5 to 104 fermions held together by a power-law potential

N identical fermions move in the three-dimensional continuum at zero total momentum, with H = Σpᵢ²/2m + Σv(rᵢⱼ) over all pairs and v(r) = r⁴. Units are ħ = m = 1. They have three spin states. Bound the bottom E of the spectrum when these hold 2 + 2 + 1, 9 + 9 + 9 or 35 + 35 + 34 particles.

Bounds are rounded outwards (lower ones down, upper ones up), with each boson energy in the summary rounded up. Gaps come from the printed numbers.

Pairs. At zero total momentum H is the sum over pairs of ap² + v with a = 2/N (Hall–Post), so an even pair is above that operator's lowest even level, and an odd pair above its lowest odd one. Even pairs outnumber odd ones by at most Σ(column − row) over the Young diagram whose columns are the spin populations.
Stars. H is also half the sum, over each choice of a central particle, of the others moving independently around it in ap² + v with a = 1/(N − 1) (Lévy-Leblond). They must fill its levels by Pauli's rule. Let Fₙ be the sum of the lowest n states; labels such as 1p count the levels within a partial wave. A spin state with n particles then contributes [(N − n)Fₙ + nFₙ₋₁]/2.
Upper bounds come from determinants of oscillator orbitals, the lowest being exp(−r²/2s), filled in the order x, y, z, xx, xy, xz, yy, …. With Q quanta, their internal kinetic energy is (Q + (3/2)(N − 1))/2s, and their potential energy is a sum of Talmi integrals Iₖ, the means of v in the densities r²ᵏ exp(−r²/2s). As v is convex in r², any tangent α + λr² lies below it, and that solvable problem bounds E from the same side (envelope theory).

N = 2 + 2 + 1. At a = 2/5 the even and odd levels are at least 2.062 and 3.859. The diagram gives 2, so at least 4 of the 10 pairs are odd, and E ≥ 6 × 2.062 + 4 × 3.859 ≥ 27.80. At a = 1/4 the lowest states are at or above 1.507 (1s) and 2.820 (1p ×3), so E ≥ 3 F₂ + 4 F₁ = 3 × 4.327 + 4 × 1.507 ≥ 19.00. The determinant has Q = 2 and ⟨H⟩ = 4/s + (23/4)I₀ + (7/2)I₁ + (3/4)I₂. At s = 0.198, I₀, I₁, … ≈ 0.5881, 1.372, 2.470, so ⟨H⟩ ≈ 20.20 + 10.04 and E ≤ 30.24. The tangent at r = 0.963 has α ≈ −0.8600 and λ ≈ 1.855, so E ≥ 10α + 8√(10λ) ≥ 25.85.

N = 9 + 9 + 9. At a = 2/27 the even and odd levels are at least 0.670 and 1.253. The diagram gives −81, so at least 216 of the 351 pairs are odd, and E ≥ 135 × 0.670 + 216 × 1.253 ≥ 361.0. At a = 1/26 the lowest states are at or above 0.432 (1s), 0.809 (1p ×3) and 1.235 (1d ×5), so E ≥ 27 F₉ + 13.5 F₈ = 27 × 9.034 + 13.5 × 7.799 ≥ 349.2. The determinant has Q = 39 and ⟨H⟩ = 39/s + (309/4)I₀ + (633/4)I₁ + (39/4)I₂ + (297/4)I₃ + (63/2)I₄. At s = 0.101, I₀, I₁, … ≈ 0.15301, 0.35703, 0.64266, 1.0099, 1.4587, so ⟨H⟩ ≈ 386.14 + 195.52 and E ≤ 581.7. The tangent at r = 0.833 has α ≈ −0.4815 and λ ≈ 1.388, so E ≥ 351α + 78√(54λ) ≥ 506.2.

N = 35 + 35 + 34. At a = 1/52 the even and odd levels are at least 0.2727 and 0.5102. The diagram gives −1648, so at least 3502 of the 5356 pairs are odd, and E ≥ 1854 × 0.2727 + 3502 × 0.5102 ≥ 2292. At a = 1/103 the lowest states are at or above 0.1729 (1s), 0.3235 (1p ×3), 0.4934 (1d ×5), 0.5299 (2s), 0.6791 (1f ×7), 0.7296 (2p ×3), 0.8784 (1g ×9), 0.9394 (2d ×5) and 0.9665 (3s), so E ≥ 69 F₃₅ + 70 F₃₄ + 17 F₃₃ = 69 × 24.6519 + 70 × 23.6854 + 17 × 22.7460 ≥ 3745. The determinant has Q = 311 and ⟨H⟩ ≈ 232.75/s + (6.599×10⁵) s². At s = 0.0561, ⟨H⟩ ≈ 4149 + 2077 and E ≤ 6226. The tangent at r = 0.761 has α ≈ −0.3354 and λ ≈ 1.158, so E ≥ 5356α + 465.5√(208λ) ≥ 5428.

Summary. The first bound puts every pair in the even level. The gap is between the best lower bound and the upper one, relative to the trial state's kinetic energy.
N | no Pauli rule | parity | stars | envelope | upper bound | gap
2 + 2 + 1 | 20.62 | 27.80 | 19.00 | 25.85 | 30.24 | 12% (parity)
9 + 9 + 9 | 235.1 | 361.0 | 349.2 | 506.2 | 581.7 | 20% (envelope)
35 + 35 + 34 | 1460 | 2292 | 3745 | 5428 | 6226 | 19% (envelope)
Subtracting the energy of a Gaussian state of as many bosons proves that antisymmetry costs at least 27.80 − 20.89 = 6.91 for N = 5, 506.2 − 238.2 = 268.0 for N = 27 and 5428 − 1480 = 3948 for N = 104.